Carrying a lower bound's operators from one geometry to the next: 6 electrons in 6 orbitals of [CH₂=CH···H···CH₂CH₃]⁻ with H1 1.20 Å from C2 and 1.49 Å from C7

The reacting complex [CH₂=CH···H···CH₂CH₃]⁻, with H1 1.20 Å from C2 and 1.49 Å from C7, in a straight line. Bond lengths in Å: C7–H9, C7–H10 1.09. We keep 6 electrons in 6 delocalized RHF/cc-pVDZ orbitals, named by their main parts, and freeze the other 28. Filled in the mean field: 1 = σ(C7–H9) + σ(C7–H10) + σ(H1–C7), 2 = σ(C7–H9) − σ(C7–H10), 3 = σ(H1–C7). Empty: 4 = σ*(C7–H9) + σ*(C7–H10), 5 = σ*(C7–H9) − σ*(C7–H10), 6 = σ*(C2–H1–C7).

Let a_p and b_p remove an up and a down electron from orbital p, and E_pq = a_p†a_q + b_p†b_q. Then H = Σ h_pq E_pq + ½ Σ (pq|rs) (E_pq E_rs − δ_qr E_ps) is defined by these rounded integrals, with h_pq = h_qp and (pq|rs) = (qp|rs) = (rs|pq). Any others are set to zero. That can drop small repulsion integrals, apart from their mean field, which we add to h. With that and the rounding, this H is only a model of the active space. Energies are in millihartree.
h11 = −2837, h22 = −2486, h33 = −2302, h44 = −1868, h55 = −1863, h66 = −984, h13 = −20, h14 = −371, h16 = −126, h25 = −282, h34 = 76, h36 = −326, h46 = 47
(11|11) = 571, (11|22) = 513, (11|33) = 455, (11|44) = 548, (11|55) = 514, (11|66) = 322, (22|22) = 506, (22|33) = 419, (22|44) = 499, (22|55) = 509, (22|66) = 296, (33|33) = 527, (33|44) = 433, (33|55) = 467, (33|66) = 425, (44|44) = 566, (44|55) = 514, (44|66) = 299, (55|55) = 562, (55|66) = 326, (66|66) = 627
(12|12) = 143, (13|13) = 64, (14|14) = 104, (15|15) = 49, (16|16) = 15, (23|23) = 23, (24|24) = 66, (25|25) = 109, (26|26) = 5, (34|34) = 30, (35|35) = 35, (36|36) = 76, (45|45) = 90, (46|46) = 9, (56|56) = 9
(11|13) = −15, (11|14) = 89, (11|16) = 30, (11|25) = 32, (11|34) = −8, (11|36) = 76, (11|46) = −8, (22|13) = −19, (22|14) = 37, (22|16) = 26, (22|25) = 27, (22|34) = −4, (22|36) = 69, (22|46) = −12, (33|13) = 53, (33|14) = 81, (33|16) = 25, (33|25) = 89, (33|34) = −24, (33|36) = 56, (33|46) = −4, (44|13) = −32, (44|14) = 85, (44|16) = 24, (44|25) = 22, (44|34) = −17, (44|36) = 82, (44|46) = −17, (55|13) = 2, (55|14) = 58, (55|16) = 33, (55|25) = 71, (55|34) = −13, (55|36) = 88, (55|46) = −13, (66|13) = 68, (66|14) = 47, (66|16) = −8, (66|25) = 62, (66|34) = −15, (66|36) = −74, (66|46) = 16
(12|15) = −19, (12|23) = −19, (12|24) = −58, (12|26) = 14, (12|35) = 48, (12|45) = 101, (12|56) = 13, (13|14) = 10, (13|16) = 16, (13|25) = 38, (13|34) = 12, (13|36) = −8, (13|46) = 15, (14|16) = 9, (14|25) = 72, (14|34) = −28, (14|36) = 32, (14|46) = −2, (15|23) = 22, (15|24) = 46, (15|26) = 5, (15|35) = −2, (15|45) = −29, (15|56) = 10, (16|25) = 13, (16|34) = 8, (16|36) = 21, (16|46) = 5, (23|24) = 17, (23|26) = 6, (23|35) = 6, (23|45) = −22, (23|56) = 7, (24|26) = −3, (24|35) = −24, (24|45) = −54, (25|34) = −29, (25|36) = 29, (26|35) = 10, (26|45) = 8, (26|56) = 6, (34|36) = −9, (34|46) = 12, (35|45) = 32, (35|56) = 14, (36|46) = −10, (45|56) = 5

E₀ is the lowest energy of this finite-basis H for 6 electrons with total spin 0. ⟨H⟩ is linear in the moments γ_pq = ⟨E_pq⟩ and Γ(pq|rs) = ⟨E_pq E_rs⟩ − δ_qr γ_ps, the spin-free one- and two-electron reduced density matrices (RDMs). As H is real, we can take the state to be real, with γ_pq = γ_qp and Γ(pq|rs) = Γ(rs|pq) = Γ(qp|sr). Minimizing ⟨H⟩ over all values of the moments that meet a chosen set of necessary conditions is a semidefinite program, and gives a lower bound (the variational 2-RDM method, or bootstrap).

Our operators are the excitations E_pq, the triplet excitations M_pq = √6 b_p†a_q, the singlet pairs S_pq = b_q a_p + b_p a_q, the triplet pairs T_pq = √6 a_q a_p, the hole pairs S† and T†, and c_p = √2 a_p and c†. The square roots only clear fractions. Averaging a state over all directions of its spin leaves γ and Γ unchanged, so we always do so, for trial states too. Then γ and Γ determine the averages of our operators' products. Normal ordering gives
⟨E_pq†E_rs⟩ = δ_pr γ_qs + Γ(qp|rs)
⟨M_pq†M_rs⟩ = 3δ_pr γ_qs − Γ(qp|rs) − 2Γ(qs|rp)
⟨T_pq†T_rs⟩ = Γ(pr|qs) − Γ(ps|qr)
For holes, add 2δ_pq w_rs + 2δ_rs w_pq − δ_ps w_rq − δ_rq w_ps to each Γ(pq|rs), where w = δ − γ.

The N-representability conditions that we impose are:
- Sum rules, two for the number of electrons and one for the total spin: Σ γ_pp = 6, Σ_r Γ(pq|rr) = 5γ_pq and Σ_r Γ(pr|rq) = −γ_pq.
- Box bounds: 0 ≤ γ_pp ≤ 2, 0 ≤ Γ(pp|qq) ≤ 4, and any other γ is within ±1 and Γ within ±2.
- ⟨A†A⟩ ≥ 0 for each single operator A above.
- The square O†O has ⟨O†O⟩ ≥ 0 for every real combination O of the operators in a chosen basis, so that their moment matrix ⟨A†B⟩ is positive semidefinite. It has a block for each type of operator, and the constant 1 counts as type E. Complete blocks give the P (S, T), Q (S†, T†) and G (E, M) conditions.

This H is small enough to diagonalize, so we do that first. To make a trial state, we take the main kets of the exact lowest state, and optimize and round their amplitudes. This trial state, which we don't normalize, gives an upper bound. In its kets, pq creates the singlet pair a_p†b_q† + a_q†b_p†, and pp creates a_p†b_p†.
ψ = 500|11 22 33⟩ − 32|11 33 55⟩ − 25|22 33 44⟩ − 20|11 22 66⟩ − 20|11 33 44⟩ + 15|12 33 45⟩ − 11|11 22 55⟩ − 11|22 33 55⟩ − 9|11 22 44⟩ − 9|11 23 45⟩ − 9|13 22 44⟩ − 8|11 25 36⟩ + 5|13 22 66⟩ − 4|11 26 35⟩ − 4|14 22 36⟩ − 4|14 25 33⟩ − 3|11 22 36⟩ + 3|11 22 46⟩ + 3|13 22 46⟩ + 3|33 44 55⟩ − 2|22 33 46⟩ − 2|22 33 66⟩ + |12 33 56⟩ − |12 45 66⟩ − |16 25 33⟩
Its energy is U ≈ −8593.922, and its correlation energy, counted from its first ket, is 36. The orbitals hold 1.99, 1.98, 1.99, 0.02, 0.02 and 0.01 electrons, each rounded separately. By the gap we mean U minus the lower bound, and by a gain or loss a rise or fall of the lower bound. We also solve with complete blocks beforehand, and use that bound and E₀ to judge our progress and decide when to stop.

We start from 93 operators, and add 7 by a quick search that, after each solve, takes the candidate with the highest estimated gain per operator. That gives this basis:
Complete blocks: c, c†
Block E: all but E13, E16, E23, E26, E31, E32, E34, E35, E43, E46, E53, E56, E61, E62, E64 and E65
Block M: all but M23, M26, M31, M35, M43, M46, M53, M61, M62, M64 and M65
Block S: all but S13, S16, S23, S26, S35 and S56
Block S†: all but S13†, S16†, S23†, S26†, S34†, S35†, S46† and S56†
Block T: T12, T14, T15, T24, T25, T36, T45
Block T†: T12†, T14†, T15†, T24†, T25†, T36†, T45†
The bound is then −9080.

At each step we look for single operators or small groups that would rule out the current minimizer, and shortlist them, mainly by cheap estimates that use ψ. We try each candidate by solving again, and keep the one that raises the bound most per operator. Those that we show or work through are picked afterwards: the winner, and a sample that favours large gains and violations. Choices are made before rounding, and ties or very near ties are broken arbitrarily. Gains, losses and computed bounds follow from the rounded gaps, so a very small gain or loss shows as zero. Moments, matrix entries, weights and other diagnostics are each rounded from unrounded values, so they can disagree in the last digits, or show as zero when small. Numbers are computed in floating point unless they are called proved. Proved bounds are rounded outwards, and the windows between them come from the printed numbers, as do percentages. By the minimizer we mean the optimal moments, taken near their analytic centre if they aren't unique.

The dual solution is a certificate: it writes ⟨H⟩ as the bound plus nonnegative terms, such as weighted squares. A term's slack is its value in ψ, so the slacks add up to the gap and show where the bound, or ψ, falls short. In a tight certificate, an operator's square can therefore have a large weight only if the operator nearly annihilates ψ. A certificate's split into squares isn't unique, so squares that we quote in different places can come from different splits.

Step 1. The gap is 486. We try 24 candidates.
Terms with most slack, taking at most one from each block: 34(2 − Γ(25|34)) has 67; 28(2 + Γ(12|62)) has 56; 28(2 + Γ(13|52)) has 56.
The off-diagonal moments that lower the minimizer's energy most, relative to ψ, are Γ(12|35) = −1.81 (0.00 in ψ; coefficient 96 in ⟨H⟩, counting every term with this moment), Γ(13|52) = −2 (0.00 in ψ; coefficient 76 in ⟨H⟩), Γ(25|34) = 2 (0.04 in ψ; coefficient −58 in ⟨H⟩) and Γ(12|62) = −2 (0.00 in ψ; coefficient 28 in ⟨H⟩).
As a check, we then solve for each operator not yet in block E, with these gains: E13 → 74; E16 → 55; E23 → 23; E26 → 201; E31 → 62; E32 → 9; E34 → 80; E35 → 107; E43 → 80; E46 → 47; E53 → 84; E56 → 54; E61 → 51; E62 → 147; E64 → 50; E65 → 56.
And for each not yet in block M: M23 → 69; M26 → 156; M31 → 8; M35 → 160; M43 → 17; M46 → 77; M53 → 133; M61 → 5; M62 → 100; M64 → 78; M65 → 13.
And for each not yet in block S†: S13† → 19; S16† → 121; S23† → 126; S26† → 39; S34† → 12; S35† → 6; S46† → 0; S56† → 35.
And for each not yet in block T: T13 → 12; T16 → 53; T23 → 93; T26 → 32; T34 → 7; T35 → 20; T46 → 17; T56 → 33.
The best of these is also the best of our candidates. We keep E26. Since E26 takes an electron from the nearly empty σ*(C2–H1–C7), it nearly annihilates ψ, and its square averages to about 0 there. The new certificate has E26 in the square of E26 + 0.21 E21 − 0.19 E15 + 0.13 E12 + …, with weight 109, and its cross terms with E26 supply all of the coefficient 28 of Γ(12|62) in ⟨H⟩.

In tables, O combines the new operators, and perhaps some already in the basis, so that its square has a negative average at the minimizer.

Steps 2 to 16, showing only what we keep:
step | gap | add | O | ⟨O†O⟩ | in ψ | gain
2 | 284.9 | M35 | M35 + 0.6 M51 | −5.1 | 2.1 | 156.0
3 | 128.9 | S13† | S13† + S25† | −0.83 | 0.012 | 51.4
4 | 77.5 | E61 | E25 + 0.5 E61 | −0.85 | 0.50 | 29.1
5 | 48.4 | M46 | M14 + M46 | −12 | <0.1 | 12.3
6 | 36.1 | S23† | S23† − 0.2 S45† | −0.054 | 0.055 | 6.8
7 | 29.28 | E43 | E25 − 0.2 E43 | −0.075 | 0.079 | 5.52
8 | 23.76 | E13 | E13 + 0.8 E66 − 0.6 E44 | −0.076 | 0.016 | 4.55
9 | 19.21 | M23 | M15 − 0.9 M23 | −0.082 | 0.051 | 2.84
10 | 16.37 | M31 | M31 − 0.9 M14 | −0.20 | 0.039 | 2.56
11 | 13.81 | E35 | E45 + 0.9 E12 + 0.9 E35 | −0.022 | 0.0061 | 1.15
12 | 12.66 | M43 | M16 − M25 − 0.9 M14 + 0.1 M41 − 0.1 M43 + 0.1 M52 | −0.032 | 0.023 | 0.99
13 | 11.67 | S16 | S16 + 0.7 S14 + 0.6 S25 | −0.034 | 0.0068 | 0.87
14 | 10.80 | E23 | E54 + 0.7 E21 − 0.7 E23 | −0.0077 | 0.0093 | 0.72
15 | 10.08 | E56 | E56 + 0.7 E23 | −0.023 | 0.0054 | 0.89
16 | 9.19 | E34 | E34 − 0.8 E25 − 0.1 E52 − 0.06 E41 + 0.04 E43 | −0.012 | 0.0037 | 0.69

With 16 operators added, the gap is 8.50. We stop here, and accept this gap against the 3.36 that complete blocks would leave. We try removing each operator in turn, and drop 36 that add little. We keep these, with a gap of 8.92:
Block E: all but E16, E31, E32, E46, E53, E62, E64, E65 and E66
Block M: all but M26, M34, M35, M53, M61, M62, M64, M65 and M66
Block S: all but S12, S13, S15, S23, S24, S26, S35, S45 and S56
Block S†: S11†, S12†, S13†, S22†, S23†, S25†, S33†, S44†, S45†, S55†, S66†
Block T†: T14†, T25†

The sum-of-squares certificate for the conditions that we chose, rounded to rational numbers and verified in exact arithmetic, proves E₀ ≥ −8602.84. These are some of its main squares:
weight | operator | slack
274 | E14 + 0.5 E25 − 0.23 E34 − 0.34 + … | 0.6
229 | E44 + 0.85 E11 + 0.82 E22 − 3.84 + … | 0.6
183 | E25 + 0.31 E36 − 0.15 E34 − 0.16 + … | 0.6
54 | S33† + 0.93 S22† + 0.86 S11† + 0.28 S25† + … | 0.5
Since E14 puts an electron into the nearly full orbital 1, it nearly annihilates ψ, and its square averages to only 0.011 there.

With the trial state, we have proved −8602.84 ≤ E₀ ≤ −8593.92, a window of 8.92, or 25% of ψ's correlation energy. Our earlier diagonalization gave E₀ ≈ −8594.40, so the lower bound is off by 8.44 and the upper by 0.48.

The next geometry: three C–H σ bonds of [CH₂=CH···H···CH₂CH₃]⁻ with H1 2.37 Å from C2 and 1.09 Å from C7. The orbitals are now 1 = σ(C7–H9) + σ(C7–H10) + σ(H1–C7), 2 = σ(C7–H9) − σ(C7–H10), 3 = σ(C7–H9) + σ(C7–H10) − σ(H1–C7), 4 = σ*(C7–H9) + σ*(C7–H10), 5 = σ*(C7–H9) − σ*(C7–H10), 6 = σ*(H1–C7). We number each geometry's orbitals to match the last as well as we can, by their names, integrals and mean-field density, and carry each operator over by those numbers. H now has these integrals:
h11 = −3026, h22 = −2630, h33 = −2639, h44 = −1949, h55 = −1970, h66 = −1789, h13 = 20, h14 = −358, h16 = 198, h25 = −305, h34 = −151, h36 = −256, h46 = −34
(11|11) = 565, (11|22) = 506, (11|33) = 502, (11|44) = 523, (11|55) = 508, (11|66) = 479, (22|22) = 520, (22|33) = 438, (22|44) = 503, (22|55) = 516, (22|66) = 397, (33|33) = 543, (33|44) = 444, (33|55) = 464, (33|66) = 545, (44|44) = 555, (44|55) = 509, (44|66) = 400, (55|55) = 554, (55|66) = 436, (66|66) = 621
(12|12) = 125, (13|13) = 112, (14|14) = 88, (15|15) = 46, (16|16) = 50, (23|23) = 38, (24|24) = 66, (25|25) = 112, (26|26) = 14, (34|34) = 42, (35|35) = 34, (36|36) = 117, (45|45) = 96, (46|46) = 21, (56|56) = 20
(11|13) = 2, (11|14) = 91, (11|16) = −52, (11|25) = 52, (11|34) = 26, (11|36) = 52, (11|46) = −2, (22|13) = 45, (22|14) = 40, (22|16) = −47, (22|25) = 32, (22|34) = 11, (22|36) = 69, (22|46) = 16, (33|13) = −64, (33|14) = 69, (33|16) = −15, (33|25) = 75, (33|34) = 42, (33|36) = 15, (33|46) = 4, (44|13) = 63, (44|14) = 76, (44|16) = −44, (44|25) = 18, (44|34) = 28, (44|36) = 81, (44|46) = 20, (55|13) = 19, (55|14) = 51, (55|16) = −58, (55|25) = 65, (55|34) = 19, (55|36) = 85, (55|46) = 15, (66|13) = −111, (66|14) = 77, (66|16) = −2, (66|25) = 102, (66|34) = 46, (66|36) = −34, (66|46) = −13
(12|15) = −6, (12|23) = 48, (12|24) = −50, (12|26) = −24, (12|35) = −48, (12|45) = 95, (12|56) = −21, (13|14) = −5, (13|25) = −47, (13|34) = 2, (13|36) = 46, (13|46) = 25, (14|16) = −21, (14|25) = 66, (14|34) = 43, (14|36) = 34, (14|46) = −2, (15|23) = −23, (15|24) = 41, (15|26) = −10, (15|35) = 9, (15|45) = −24, (15|56) = −17, (16|25) = −23, (16|34) = 6, (16|36) = −54, (16|46) = 8, (23|24) = −30, (23|26) = 2, (23|35) = −12, (23|45) = 48, (23|56) = 5, (24|26) = 5, (24|35) = 34, (24|45) = −57, (25|34) = 44, (25|36) = 30, (26|35) = 13, (26|45) = −13, (26|56) = 14, (34|36) = 17, (34|46) = 14, (35|45) = −40, (35|56) = 14, (36|46) = 22, (45|56) = −8

As before, we first diagonalize H, solve with complete blocks, and make a trial state:
ψ = 500|11 22 33⟩ − 35|11 22 66⟩ − 34|11 33 55⟩ − 20|11 33 44⟩ − 20|22 33 44⟩ − 15|13 22 66⟩ + 14|12 33 45⟩ + 13|11 23 45⟩ + 13|13 22 44⟩ − 12|11 22 44⟩ − 10|22 33 55⟩ − 10|22 33 66⟩ − 9|11 22 55⟩ + 6|11 23 56⟩ − 5|11 22 46⟩ + 5|22 33 46⟩ − 4|14 22 36⟩ − 4|14 25 33⟩ + 3|11 55 66⟩ − 3|12 33 56⟩ + 3|13 22 46⟩ + 3|13 22 55⟩ + 3|22 44 66⟩ + 3|33 44 55⟩ − 2|11 25 36⟩ − 2|12 45 66⟩ − 2|13 44 55⟩ + 2|16 25 33⟩
Its energy is U ≈ −9774.551, and its correlation energy, counted from its first ket, is 47. The orbitals hold 1.99, 1.98, 1.98, 0.02, 0.02 and 0.02 electrons, each rounded separately.

With the same 80 operators, the bound is −9793.06 and the gap is 18.51. This is what removing some of them would lose, for the last H and for this one:
operator | loss before | loss now
E25 | 30.1 | 63.1
E61 | 13.51 | 35.3
M11 | 0.41 | 1.23
M32 | 9.07 | 14.8
M36 | 1.61 | 3.72
S36 | 116.1 | 151.1

If a square averages to −v at the minimizer, forcing it up to zero should raise the bound by about kv²/2, where k is its stiffness. A new operator often gains more than that, since it allows other squares too. One extra solve gives the stiffness of every square: 1/k = gᵀ(∇²Φ)⁻¹g, where g is the gradient of that average with respect to the independent moments, and Φ = −μ Σ log det is the interior-point solver's barrier, summed over the blocks and scalar inequalities, at the central path's point with μ = gap/200.

Step 1. The gap is 18.51. We try 29 candidates, and show 7.
Terms with most slack: the square of M16 − 0.63 M36 + 0.46 M11 + 0.44 M55 + … with weight 59 has 2.9; the square of E25 + 0.65 E14 + 0.37 E34 + 0.85 + … with weight 214 has 2.2; the square of S33† + 0.84 S11† − 0.56 S13† + 0.37 S22† + … with weight 97 has 1.4.
(a) The minimizer has Γ(15|26) = 0.08 (0.00 in ψ; coefficient −20 in ⟨H⟩) and Γ(16|25) = 0.14 (0.03 in ψ; coefficient −46 in ⟨H⟩). For A = M25, B = M16, C = M52 and D = M61,
⟨A†A⟩ = 3γ55 − 2Γ(22|55) − Γ(25|52) = 0.067
⟨A†B⟩ = −2Γ(12|56) − Γ(16|52) = −0.0216, ⟨B†B⟩ = 3γ66 − 2Γ(11|66) − Γ(16|61) = 0.043
⟨A†C⟩ = −3Γ(25|25) = 0.503, ⟨B†C⟩ = −2Γ(15|26) − Γ(16|25) = −0.296, ⟨C†C⟩ = 3γ22 − 2Γ(22|55) − Γ(25|52) = 5.90
⟨A†D⟩ = −2Γ(15|26) − Γ(16|25) = −0.296, ⟨B†D⟩ = −3Γ(16|16) = 0.310, ⟨C†D⟩ = −2Γ(12|56) − Γ(16|52) = −0.02, ⟨D†D⟩ = 3γ11 − 2Γ(11|66) − Γ(16|61) = 5.89
So O = A − 0.9B − 0.13C + 0.1D has ⟨O†O⟩ = −0.015, against 0.072 in ψ.
Adding M61 would give the enlarged matrix the lowest eigenvalue −0.043, whose eigenvector's square has stiffness 2200, which suggests a gain of 2.0. It gains 3.06.
(b) The minimizer has Γ(13|46) = −0.033 (0.001 in ψ; coefficient 50 in ⟨H⟩) and Γ(16|43) = 0.030 (−0.002 in ψ; coefficient 12 in ⟨H⟩). For A = T14† and B = T36†,
⟨A†A⟩ = 6 − 3γ11 − 3γ44 + Γ(11|44) − Γ(14|41) = 0.01
⟨A†B⟩ = Γ(13|46) − Γ(16|43) = −0.063, ⟨B†B⟩ = 6 − 3γ33 − 3γ66 + Γ(33|66) − Γ(36|63) = 0.01
So O = A + B has ⟨O†O⟩ = −0.11, against 0.042 in ψ.
Adding T36† would give eigenvalue −0.054 and stiffness 130, so we expect 0.19. It gains 0.31.
Gains from other candidates: E32 → 0.89; E46 → 2.57; M64 → 0.67; S13 → 1.38; S56† → 1.18.
We keep M61.

Step 2. The gap is 15.45. We try 29 candidates.
Off the diagonal, the energy is lowered most by γ14 = 0.010 (0.000 in ψ; coefficient −716 in ⟨H⟩), Γ(16|25) = 0.15 (0.03 in ψ; coefficient −46 in ⟨H⟩) and Γ(24|35) = −0.13 (−0.05 in ψ; coefficient 68 in ⟨H⟩).
As a check, we then solve for each operator not yet in block E, with these gains: E16 → 2.32; E31 → 0.38; E32 → 0.73; E46 → 1.90; E53 → 1.36; E62 → 0.10; E64 → 0.75; E65 → 0.28; E66 → 0.00.
And for each not yet in block M: M26 → 0.31; M34 → 1.01; M35 → 0.04; M53 → 0.10; M62 → 0.66; M64 → 0.79; M65 → 0.35; M66 → 0.00.
And for each not yet in block S†: S14† → 0.02; S15† → 0.08; S16† → 0.19; S24† → 0.01; S26† → 0.06; S34† → 0.02; S35† → 0.22; S36† → 0.03; S46† → 1.19; S56† → 0.47.
And for each not yet in block T†: T12† → 0.00; T13† → 0.00; T15† → 0.00; T16† → 0.14; T23† → 0.00; T24† → 0.00; T26† → 0.00; T34† → 0.95; T35† → 0.00; T36† → 0.76; T45† → 0.00; T46† → 0.00; T56† → 0.00.
The best of these is also the best of our candidates. We keep E16.

Step 3. The gap is 13.13. We try 29 candidates, and show 9.
Slack in each block or other part of the certificate, leaving out any that rounds to zero: E 6.7, M 3.9, S 1.5, S† 0.9, T† 0.1.
Terms with most slack: the square of E44 + 0.81 E55 + 0.81 E22 − 3.61 + … with weight 289 has 1.4; the square of M36 + 0.89 M25 − 0.83 M44 − 0.8 M55 + … with weight 39 has 1.4.
(a) The minimizer has γ13 = 0.003 (−0.001 in ψ; coefficient 40 in ⟨H⟩) and γ44 = 0.0215 (0.0180 in ψ). For A = T14†, B = T25† and C = T34†,
⟨A†A⟩ = 6 − 3γ11 − 3γ44 + Γ(11|44) − Γ(14|41) = 0.010
⟨A†B⟩ = Γ(12|45) − Γ(15|42) = −0.010, ⟨B†B⟩ = 6 − 3γ22 − 3γ55 + Γ(22|55) − Γ(25|52) = 0.011
⟨A†C⟩ = −3γ13 + Γ(13|44) − Γ(14|43) = −0.024, ⟨B†C⟩ = Γ(23|54) − Γ(24|53) = −0.014, ⟨C†C⟩ = 6 − 3γ33 − 3γ44 + Γ(33|44) − Γ(34|43) = 0.044
So O = A + 0.8B + 0.6C has ⟨O†O⟩ = −0.025, against 0.0036 in ψ.
Adding T34† would give eigenvalue −0.013 and stiffness 6400, so we expect 0.54. It gains 0.91.
(b) The minimizer has Γ(25|46) = 0.073 (0.00 in ψ; coefficient 0 in ⟨H⟩), γ44 = 0.02, γ55 = 0.02, Γ(25|52) = 0.00 and Γ(46|64) = −0.01. For O = E64 − 0.9 E25,
⟨O†O⟩ = [γ44 + Γ(46|64)] + 0.81[γ55 + Γ(25|52)] − 1.8Γ(25|46) = 0.010 + 0.016 − 0.131 = −0.105, against 0.031 in ψ.
Adding E64 would give eigenvalue −0.069 and stiffness 7.2, so we expect 0.02. It gains 0.24.
(c) The minimizer has Γ(13|64) = −0.028 (−0.008 in ψ; coefficient 50 in ⟨H⟩), γ33 = 1.975, γ66 = 0.025, Γ(13|31) = −1.965 and Γ(46|64) = −0.010. For O = E13 + 0.9 E46,
⟨O†O⟩ = [γ33 + Γ(13|31)] + 0.81[γ66 + Γ(46|64)] + 1.8Γ(13|64) = 0.010 + 0.012 − 0.050 = −0.028, against 0.015 in ψ.
Adding E46 would give eigenvalue −0.026 and stiffness 670, so we expect 0.23. It gains 2.21.
Gains from other candidates: E53 → 1.19; M26 → 0.17; M53 → 0.09; S13 → 0.92; S46† → 1.24; S56† → 0.26.
We keep E46. The new certificate has E46 in the square of E13 + 0.79 E44 + 0.52 E46 + 0.19 E36 − 3.06 + …, with weight 155, and its cross terms with E46 supply 30 of the coefficient 44 of Γ(36|64) in ⟨H⟩.

With 3 operators added, the gap is 10.92. We stop here, and accept this gap against the 4.65 that complete blocks would leave. We try removing each operator in turn, and drop M46, M56, S25†, T14† and T25†, which add little. The gap is then 11.18.

The sum-of-squares certificate for the conditions that we chose, rounded to rational numbers and verified in exact arithmetic, proves E₀ ≥ −9785.74. These are some of its main squares:
weight | operator | slack
262 | E44 + 0.9 E22 + 0.9 E55 − 3.77 + … | 0.9
184 | E36 − 0.38 E16 + 0.34 E14 + 0.3 E25 + … | 0.5
131 | E25 + 0.88 E14 + 0.61 E34 − 0.21 + … | 0.3
95 | S33† + 0.58 S11† + 0.5 S22† + 0.1 S66† + … | 0.4
To see why S33† and S66† go together, note that S33†|11 22 66⟩ = S66†|11 22 33⟩. These kets have amplitudes −35 and 500 in ψ, so they cancel in S33† + 0.07 S66†. Its square averages to 0.0045 in ψ, against 0.024 for S33† alone.

With the trial state, we have proved −9785.74 ≤ E₀ ≤ −9774.55, a window of 11.19, or 24% of ψ's correlation energy. Our earlier diagonalization gave E₀ ≈ −9775.06, so the lower bound is off by 10.68 and the upper by 0.51.

Here is a summary, with the gap that each H has if we give it the final basis, or complete blocks:
H1–C2 minus H1–C7 in Å | gap at first | added | dropped | kept | gap then | with the final basis | with complete blocks
−0.29 | 486 | 16 | 36 | 80 | 8.92 | 7.96 | 3.36
1.28 | 18.51 | 3 | 5 | 78 | 11.18 | 11.18 | 4.65